Branching on symmetry in a 2-RDM bound: one empty orbital and two lone pairs of thiozone with its S1–S2 and S2–S3 bonds stretched to 4.40 Å

Thiozone (S₃, SMILES S=S=S, with its heavy atoms numbered from the left), with its S1–S2 and S2–S3 bonds stretched from 1.93 to 4.40 Å. It lies in the yz plane. We keep 4 electrons in 7 localized RHF/cc-pVDZ orbitals, and freeze the other 44. Filled in the mean field: 1 = p(S1), 2 = px(S1). Empty: 3 = p′(S1), 4 = outer d(S1), 5 = outer d′(S1), 6 = outer px(S1), 7 = outer p(S1). Outer orbitals lie beyond the valence shells.

H = Σ h_pq E_pq + ½ Σ (pq|rs)(E_pq E_rs − δ_qr E_ps), where E_pq = a_p†a_q + b_p†b_q, and a and b annihilate up and down electrons. Our bounds are for this finite model, defined by these rounded integrals, with h_pq = h_qp, (pq|rs) = (qp|rs) = (rs|pq) and all others zero. All energies are in millihartree.
h11 = −1685, h22 = −1685, h33 = −1687, h44 = −918, h55 = −918, h66 = −786, h77 = −786, h17 = 272, h26 = 272
(11|11) = 474, (11|22) = 421, (11|33) = 422, (11|44) = 476, (11|55) = 476, (11|66) = 370, (11|77) = 407, (22|22) = 474, (22|33) = 422, (22|44) = 476, (22|55) = 476, (22|66) = 407, (22|77) = 370, (33|33) = 477, (33|44) = 435, (33|55) = 435, (33|66) = 371, (33|77) = 371, (44|44) = 532, (44|55) = 500, (44|66) = 404, (44|77) = 404, (55|55) = 532, (55|66) = 404, (55|77) = 404, (66|66) = 372, (66|77) = 337, (77|77) = 372
(12|12) = 26, (13|13) = 26, (14|14) = 81, (15|15) = 81, (16|16) = 10, (17|17) = 74, (23|23) = 26, (24|24) = 81, (25|25) = 81, (26|26) = 74, (27|27) = 10, (34|34) = 12, (35|35) = 12, (36|36) = 10, (37|37) = 10, (45|45) = 16, (46|46) = 20, (47|47) = 20, (56|56) = 20, (57|57) = 20, (67|67) = 18
(11|17) = −101, (11|26) = −89, (22|17) = −89, (22|26) = −101, (33|17) = −90, (33|26) = −90, (44|17) = −105, (44|26) = −105, (55|17) = −105, (55|26) = −105, (66|17) = −71, (66|26) = −76, (77|17) = −75, (77|26) = −71
(12|16) = −6, (12|27) = −6, (12|67) = 19, (13|37) = −6, (14|25) = 45, (14|47) = −28, (14|56) = −15, (15|24) = −45, (15|46) = 15, (15|57) = −28, (16|27) = 10, (16|67) = −2, (17|26) = 55, (23|36) = −6, (24|46) = −28, (24|57) = 15, (25|47) = −15, (25|56) = −28, (27|67) = −2, (46|57) = −9, (47|56) = 9

We want a narrow window on the energy E of the lowest singlet. Does symmetry help more than further positivity conditions? The variational 2-RDM (two-electron reduced density matrix) lower bound, or bootstrap, is a semidefinite program. Its unknowns are the one- and two-body moments (expectation values), and it minimizes ⟨H⟩ under conditions that the true state meets. The moments that it finds, the minimizer, need not be those of any state. They can be taken real, and averaged over spin rotations and the changes of orbitals' signs that leave H unchanged. We start with the sum rules ⟨N⟩ = 4, ⟨E_pq N⟩ = 4⟨E_pq⟩ and ⟨S²⟩ = 0, and with ⟨O†O⟩ ≥ 0 for every O that removes two electrons (the P condition), adds two (Q) or moves one (G). Our plan from the start is to branch on a symmetry. In the first step we compare that with some cheap conditions, and then we set a target for the gap. At each later step we try further conditions, going on to larger ones, up to a limit, if none gains much. We shortlist them by their results, and from that list keep the cheapest that meets the target, or else the cheapest that gains at least two thirds as much as the best.

For orbital 1, say, α1 = a1†a1, β1 = b1†b1, α1′ = 1 − α1, n1 = E11, m1 = 2 − n1, S1 is its spin, and s1 and d1 project on single and double occupation. A configuration lists the number of electrons in each orbital. The upper bound comes from a trial state, here the lowest singlet eigenvector, at −4215.903. Its main configurations, with their weights rounded down, are 2200000 76.4%, 2020000 10.9%, 0220000 10.9%, 1101100 0.41%, 1100011 0.23%, 2000020 0.13%. Numbers are computed in floating point unless they are called proved. Proved bounds are rounded outwards. Unproved energies and gains can be off by 1 in their last digit, as we round them so that they add up. Working uses the printed numbers, an expectation value given without working uses the unrounded moments, and a 0 may be a small number rounded.

Step 1. P, Q and G give −4218.160, which leaves a gap of 2.257. We show a few of the moments, rounded, in units of 10⁻⁴. We mostly pick ones that differ a lot from the trial state's, or that a test below depends on.
moment | meaning | trial state | minimizer
d4 | outer d(S1) doubly occupied | 34 | 45
m1 | holes in p(S1) | 2379 | 2518
m2 | holes in px(S1) | 2379 | 2519
n3 | electrons in p′(S1) | 4423 | 4676
S1·S2 | spin correlation of p(S1) and px(S1) | 5 | −23
E41² | a pair from p(S1) to outer d(S1) | −820 | −915
E51² | a pair from p(S1) to outer d′(S1) | −820 | −915
Against the trial state, the minimizer changes the terms of H that move no electrons by +2.03. Among the others, it saves most on moving a pair from p(S1) to outer d(S1) (−0.77), then a pair from p(S1) to outer d′(S1) (−0.77), then a pair from px(S1) to outer d(S1) (−0.77).

To find the numbered tests, we scan thousands of simple inequalities at the minimizer, and pick a few that it breaks, favouring short ones with a large estimated gain.

(1) The spin of outer d(S1) can't pair fully with p(S1) and px(S1) at once. They have spin j ≤ 1, and its product with a spin ½ is at least −(j + 1)/2. So S4·(S1 + S2) ≥ −s4.
⟨s4 + S1·S4 + S2·S4⟩ = 28 + (−21) + (−21) = −14, which is impossible. The trial state gives 0.1.

Erdahl's T1 condition is ⟨O†O + OO†⟩ ≥ 0 for any sum O of products of three annihilators. The three-body terms cancel. T2 is like T1, but for products of a creator followed by two annihilators. Braces limit O to some orbitals. Doublet or quartet limits O to that spin. We can ask that a few orbitals have a positive reduced density matrix, with only the electron numbers and spins that the other orbitals can complete. Its higher moments are new unknowns, shared with any other condition on those orbitals.
A condition's cost is its number of Lagrange multipliers: one for an equation or inequality, and r(r + 1)/2 for each spin block with r rows, which makes 3724 for P, Q and G. Its least eigenvalue is that of its matrix at the current minimizer, in the moments' units, with a row for each distinct product of operators. Its gain is the rise in the bound when we add it and solve again. A density matrix has a row for each allowed state. Higher moments are chosen to make the least eigenvalue as large as possible, even where kept conditions share them.
To search for good orbitals for a type of condition, we estimate the gains of many choices, solve with up to three of the most promising, and list the best. Other candidates may just take the orbitals of a numbered test. In all we solve with 10 conditions, and list 5.
condition | cost | least eigenvalue | gain
(1) alone | 1 | – | 0.087
density matrix of {1,2,4} | 91 | −1.3 | 0.088
T1 on {1,2,3,6} | 220 | −6.3 | 0.000
quartet T2 on {1,2,4,5} | 300 | −5.6 | 0.445
density matrix of {1,2,4,5} | 507 | −0.64 | 1.057

Now consider symmetry. Every term of H changes the number of electrons in {3}, {4,5}, {3,4,5}, {2,4,6} or {2,5,6} by an even amount, so an eigenstate can be taken to have a definite parity there, which is that of the number of singly occupied orbitals.
{3} is even in the trial state, which requires −s3 = 0. The minimizer has ⟨−s3⟩ = −17, which shows that it mixes in the other parity.
{4,5} is even in the trial state, which requires −s4 + s5 = 0. The minimizer has ⟨−s4 + s5⟩ = −28 + 28 = 0, which passes this test.
{3,4,5} is even in the trial state, which requires four inequalities. The minimizer does worst on s3 − s4 + s5 ≥ 0, with ⟨s3 − s4 + s5⟩ = 17 − 28 + 28 = 17, which passes this test.
{2,4,6} is even in the trial state, which requires four inequalities. The minimizer does worst on −s2 + s4 + s6 ≥ 0, with ⟨−s2 + s4 + s6⟩ = −124 + 28 + 22 = −74, which shows that it mixes in the other parity.
{2,5,6} is even in the trial state, which requires four inequalities. The minimizer does worst on −s2 + s5 + s6 ≥ 0, with ⟨−s2 + s5 + s6⟩ = −124 + 28 + 22 = −74, which shows that it mixes in the other parity.

We can add the density matrix of such a set with both parities, or branch: solve once with only its even states and once with only its odd ones, and take the lower of the two bounds.
orbitals | both parities | even | odd | gain
{3} | −4218.160 | −4217.858 | −4210.361 | 0.302
{4,5} | −4218.160 | −4218.160 | −3444.344 | 0.000
{3,4,5} | −4217.862 | −4217.862 | −4210.177 | 0.298
{2,4,6} | −4218.160 | −4218.146 | −4207.693 | 0.014
{2,5,6} | −4218.160 | −4218.146 | −4207.693 | 0.014
As planned, we branch. Going by the table, we pick {3}, which gains less than the best of the conditions above, even though we put a low cap on their cost. Adding all of T1 instead would gain 0.134 at a cost of 6958. The odd branch is already above the trial state, so only the even one needs more work, and its gap is 1.955. We set a target of 0.2. From now on, a density matrix keeps only the states that can occur in that branch.

Step 2. The unit is now 10⁻⁵.
moment | meaning | trial state | minimizer
d6 | outer px(S1) doubly occupied | 162 | 224
d7 | outer p(S1) doubly occupied | 162 | 224
n3 | electrons in p′(S1) | 44227 | 46288
S1·S2 | spin correlation of p(S1) and px(S1) | 50 | −600
E41E52 | electrons from p(S1) to outer d(S1) and from px(S1) to outer d′(S1) | −9862 | −11123

The negative eigenvalues of the whole T1 matrix, over spin orbitals, add up to −2047 in those units, with most weight on products of the orbitals 117 (11%), 226 (11%), 224 (9%) and 225 (9%). Those of T2 add up to −12096, led by 1†23 (4%), 2†13 (4%), 3†17 (3%) and 3†26 (3%).

(2) This tests the amplitude for moving two electrons from p(S1) and outer px(S1) to px(S1) and outer p(S1) with the T2 operators u = b6†a1a6 and v = b6†a2a7, writing (u,v) for ⟨u†v + vu†⟩.
(u,u) = ⟨α1α6β6′ + α1′α6′β6⟩ = ⟨½ n6 − d6 + ⅔ S1·S6⟩ = ½(646) − 224 + ⅔(71) ≈ 146
(v,v) = ⟨α2β6′α7 + α2′β6α7′⟩ = ⟨½ n7 + ¼ m2n6 − ¼ m2n7 − ¼ n6n7 + ⅓ S2·S6 + ⅓ S2·S7 + ⅓ S6·S7⟩ = ½(646) + ¼(1093) − ¼(372) − ¼(276) + ⅓(−149) + ⅓(71) + ⅓(−90) ≈ 378
(u,v) = ⟨a2†a7†a6a1⟩ = ⟨⅙ E21E76 − ⅙ E71E26⟩ = ⅙(−678) − ⅙(842) ≈ −253
For O = 3u + 2v, (O,O) = 9(146) + 4(378) + 12(−253) = −210, which is impossible. The trial state gives 149.

(3) The spin of px(S1) can couple to outer p(S1) only while that holds one electron, and S2·S7 is −¾ in a singlet and ¼ in a triplet. So S2·S7 ≤ ¼ s7.
⟨¼ s7 − S2·S7⟩ = ¼(197) − 71 = −21.75, which is impossible. The trial state gives 19.3.

T2′ extends T2 by letting each of its two squares add its own single annihilators, on any of the same orbitals, to O. Three sets in braces give the orbitals for each of O's three factors. A triangle inequality says that the probabilities of an occupation pattern on three spin orbitals and of its opposite have a nonnegative sum.
We solve with 9 conditions, and list 7.
condition | cost | least eigenvalue | gain
(3) for every choice of orbitals | 42 | – | 0.015
T2 on {6}†{1,2}{6,7} | 46 | −38 | 0.100
quartet T2 on {4,5}†{1,3,4,5}{2,3,4,5} | 210 | −27 | 0.142
T2′ on {4,5}†{1,2}{1,2,7} | 372 | −34 | 0.440
T1 on {1,2,3}{1,2,3}{2,3,4,5} | 379 | −113 | 0.095
density matrix of {1,2,4,5} | 507 | −5.4 | 0.756
all triangle inequalities | 728 | −0.61 | 0.000
We keep the density matrix of {1,2,4,5}, and the gap falls to 1.199.

Step 3. The unit is now 10⁻⁴.
moment | meaning | trial state | minimizer
d6 | outer px(S1) doubly occupied | 16 | 21
n3 | electrons in p′(S1) | 4423 | 4640
S1·S2 | spin correlation of p(S1) and px(S1) | 5 | −35
E62² | a pair from px(S1) to outer px(S1) | −749 | −837
E71E26 | electrons from p(S1) to outer p(S1) and from outer px(S1) to px(S1) | 69 | 84

The negative eigenvalues of T1 add up to −135, led by 117 (11%), 226 (11%), 223 (8%) and 113 (8%). Those of T2 add up to −864, led by 3†17 (4%), 3†26 (4%), 1†23 (4%) and 2†13 (4%).

(4) W = 3 S2·S6 − 5 S1·S6 vanishes unless outer px(S1) has an unpaired electron. If only orbital 2 has one too, W ≥ −9/4, and if only 1 has, W ≥ −5/4. If both have, W is −½ in the quartet and −3 or 4 in the doublets. So W ≥ −3 s6.
⟨3 s6 + 3 S2·S6 − 5 S1·S6⟩ = 3(22) + 3(−16) − 5(7) = −17, which is impossible. The trial state gives 1.9.

(5) This tests the amplitude for moving two electrons from p(S1) and outer px(S1) to px(S1) and outer p(S1) with the T2 operators u = b6†b1a6, v = b6†a2b7, w = b7†b1a7 and x = a6†a2a7.
(u,u) = ⟨β1α6β6′ + β1′α6′β6⟩ = ⟨½ n6 − d6 − ⅔ S1·S6⟩ = 6
(v,v) = ⟨α2β6′β7 + α2′β6β7′⟩ = ⟨½ n7 + ¼ m2n6 − ¼ m2n7 − ¼ n6n7 + ⅓ S2·S6 − ⅓ S2·S7 − ⅓ S6·S7⟩ = 36
(w,w) = ⟨β1α7β7′ + β1′α7′β7⟩ = ⟨½ n7 − d7 − ⅔ S1·S7⟩ = 21
(x,x) = ⟨α2α6′α7 + α2′α6α7′⟩ = ⟨½ n7 + ¼ m2n6 − ¼ m2n7 − ¼ n6n7 − ⅓ S2·S6 + ⅓ S2·S7 − ⅓ S6·S7⟩ = 51
(u,v) = ⟨−a2†b7†b1a6⟩ = ⟨−⅙ E21E76 − ⅓ E71E26⟩ = −17
(u,w) = ⟨−a6†b7†b6a7⟩ = ⟨⅔ S6·S7⟩ = −5
(u,x) = 0
(v,w) = 0
(v,x) = ⟨a6†b7†b6a7⟩ = ⟨−⅔ S6·S7⟩ = 5
(w,x) = ⟨a2†b7†b1a6⟩ = ⟨⅙ E21E76 + ⅓ E71E26⟩ = 17
For O = 6u + 3v + 2w − x, (O,O) = 36(6) + 9(36) + 4(21) + 51 + 36(−17) + 24(−5) − 12(0) + 12(0) − 6(5) − 4(17) = −155, which is impossible. The trial state gives 45. Mixing in 155/200 ≈ 78% of the trial state would repair it, so alone it can close at most that much of the gap.

condition | cost | least eigenvalue | gain
(4) alone | 1 | – | 0.033
(5) alone | 1 | – | 0.075
(4) for every choice of orbitals | 210 | – | 0.048
doublet T1 on {1,2,3}{1,2,3}{2,3,4,5} | 351 | −0.46 | 0.000
T2′ on {4,5}†{1,2}{1,2,7} | 372 | −0.03 | 0.000
T1 on {1,2,3}{1,2,3}{2,3,4,5} | 379 | −0.46 | 0.000
quartet T2 on {1,6,7}†{1,3,6,7}{2,3,6,7} | 465 | −2.9 | 0.308
T2′ on {1,6,7}†{1,2}{1,2,7} | 573 | −2.9 | 0.497
The last addition has cut the gain of T2′ on {4,5}†{1,2}{1,2,7} from 0.440 to 0.000. We keep T2′ on {1,6,7}†{1,2}{1,2,7}, and the gap falls to 0.702.

Step 4.
moment | meaning | trial state | minimizer
m2 | holes in px(S1) | 2379 | 2502
S1·S2 | spin correlation of p(S1) and px(S1) | 5 | −30
E21E76 | electrons from p(S1) to px(S1) and from outer px(S1) to outer p(S1) | −49 | −65
E41E52 | electrons from p(S1) to outer d(S1) and from px(S1) to outer d′(S1) | −986 | −1012
E71E26 | electrons from p(S1) to outer p(S1) and from outer px(S1) to px(S1) | 69 | 77
Against the trial state, the minimizer changes the terms of H that move no electrons by +0.92. Among the others, it saves most on moving two electrons from p(S1) and px(S1) to outer d(S1) and outer d′(S1) (−0.46), then a pair from px(S1) to p′(S1) (−0.34), then two electrons from p(S1) and px(S1) to outer px(S1) and outer p(S1) (−0.25).

The negative eigenvalues of T1 add up to −122, led by 226 (13%), 117 (12%), 114 (7%) and 115 (7%). Those of T2 add up to −798, led by 3†26 (6%), 3†17 (6%), 2†13 (4%) and 3†33 (4%).

(6) This tests the amplitude for moving two electrons from p(S1) and outer px(S1) to px(S1) and outer p(S1) with the T2 operators u = E61a6, v = E62a7, w = E71a7 and x = E72a6.
(u,u) = ⟨n6 − d6 − 2 S1·S6⟩ = 61 − 21 − 2(4) = 32
(v,v) = ⟨n7 + ½ m2n6 − ½ m2n7 − ½ n6n7 − 2 S2·S6⟩ = 61 + ½(105) − ½(29) − ½(26) − 2(−12) = 110
(w,w) = ⟨n7 − d7 − 2 S1·S7⟩ = 61 − 19 − 2(−14) = 70
(x,x) = ⟨n6 − ½ m2n6 + ½ m2n7 − ½ n6n7 − 2 S2·S7⟩ = 61 − ½(105) + ½(29) − ½(26) − 2(4) = 2
(u,v) = ⟨½ E21E76⟩ = ½(−65) = −32.5
(u,w) = ⟨¼ n6n7 + S6·S7⟩ = ¼(26) + (−6) = 0.5
(u,x) = ⟨E72E16⟩ = −6
(v,w) = ⟨E71E26⟩ = 77
(v,x) = ⟨−½ E76²⟩ = −½(14) = −7
(w,x) = ⟨½ E12E76⟩ = ½(−6) = −3
For O = u + v − w + x, (O,O) = 32 + 110 + 70 + 2 + 2(−32.5) − 2(0.5) + 2(−6) − 2(77) + 2(−7) − 2(−3) = −26, which is impossible. The trial state gives 23.1.

We solve with 20 conditions, and list 12. From a long list like this one we also drop some at random, but never the best of all.
condition | cost | least eigenvalue | gain
(6) with any coefficients | 10 | −7.0 | 0.040
T2′ on {6,7}†{6}{1,2} | 146 | −1.9 | 0.013
T2 on {6,7}†{1,2}{6,7} | 172 | −3.8 | 0.055
T1 on {1,2,3}{1,2,3}{2,3,4,5} | 379 | −1.7 | 0.006
quartet T2 on {1,6,7}†{1,3,6,7}{2,3,6,7} | 465 | −3.3 | 0.069
quartet T2 on {2,3,6}†{1,3,6,7}{2,3,6,7} | 465 | −8.5 | 0.040
T2 on {1,2,6,7}†{1,2}{6,7} | 664 | −3.9 | 0.088
T1 on {1,2,3,4,5} | 875 | −2.9 | 0.016
quartet T2 on {1,2,3,6,7} | 1275 | −10 | 0.137
T1 on {1,2,3,6}{1,2,3,6}{2,3,4,5,6} | 1514 | −7.1 | 0.049
T1 on {1,2,3,4,5,6} | 2695 | −11 | 0.069
T2′ on {1,2,6,7} | 2928 | −12 | 0.205
We keep quartet T2 on {1,2,3,6,7}, and the gap falls to 0.565.

Step 5.
moment | meaning | trial state | minimizer
m2 | holes in px(S1) | 2379 | 2442
n3 | electrons in p′(S1) | 4423 | 4521
S1·S2 | spin correlation of p(S1) and px(S1) | 5 | −25
E41E52 | electrons from p(S1) to outer d(S1) and from px(S1) to outer d′(S1) | −986 | −1009
E71E62 | electrons from p(S1) to outer p(S1) and from px(S1) to outer px(S1) | −833 | −871

The negative eigenvalues of T1 add up to −103, led by 117 (11%), 226 (9%), 223 (8%) and 113 (8%). Those of T2 add up to −374, led by 2†13 (8%), 1†23 (8%), 3†33 (5%) and 3†12 (5%).

We solve with 20 conditions, and list 12.
condition | cost | least eigenvalue | gain
density matrix of {1,2,3,7} | 185 | −1.6 | 0.085
density matrices of {1,2,3,6} and {1,2,3,7} | 370 | −1.6 | 0.141
quartet T2 on {1,2,3,4,6}†{1,3,5}{2,3,5} | 465 | −7.0 | 0.046
all triangle inequalities | 728 | 0 | 0.000
doublet T1 on {4,5}{1,2,3,6,7}{1,2,3,6,7} | 1275 | −9.5 | 0.073
T2′ on {1,2,3,5}†{1,2,4}{1,2,3,4} | 2785 | −9.6 | 0.054
T2′ on {1,2,6,7} | 2928 | −16 | 0.102
T2′ on {1,2,3,7} | 2928 | −20 | 0.028
all of T1 | 6958 | −12 | 0.090
quartet T2 | 10878 | −17 | 0.177
T2 on {1,2,3,4,5,6,7}†{2,3}{1,2,3,4,5,6,7} | 17199 | −16 | 0.138
T2′ on {1,2,3,4,5,6,7}†{1,2,3,5,7}{1,3,4,5,6} | 54362 | −22 | 0.296
We keep T2′ on {1,2,3,4,5,6,7}†{1,2,3,5,7}{1,3,4,5,6}, and the gap falls to 0.269.

We stop here, as the conditions have grown too costly.

The bound falls short of the target. Without branching, the same additions and the density matrix of {3} with both parities would leave 0.276. For comparison, the even branch would leave 1.740 with all of T1 at a cost of 6958, or 0.113 with all of T2′ at a cost of 74781.

For the conditions that we kept, the Lagrange multipliers write H as a constant plus terms with nonnegative expectation values (a sum-of-squares certificate, too long to print). Rounding them and the trial state, checking in exact arithmetic and rounding the result outwards proves that the odd branch is at least −4210.361, and that −4216.172 ≤ E ≤ −4215.902.
Evaluating the certificate in the trial state shows where the remaining gap is, rounded so as to add up: 0.044 in P, 0.059 in G, 0.019 in the density matrix of {1,2,4,5}, 0.012 in T2′ on {1,6,7}†{1,2}{1,2,7}, 0.005 in quartet T2 on {1,2,3,6,7} and 0.130 in T2′ on {1,2,3,4,5,6,7}†{1,2,3,5,7}{1,3,4,5,6}. The other conditions have under 0.001 each.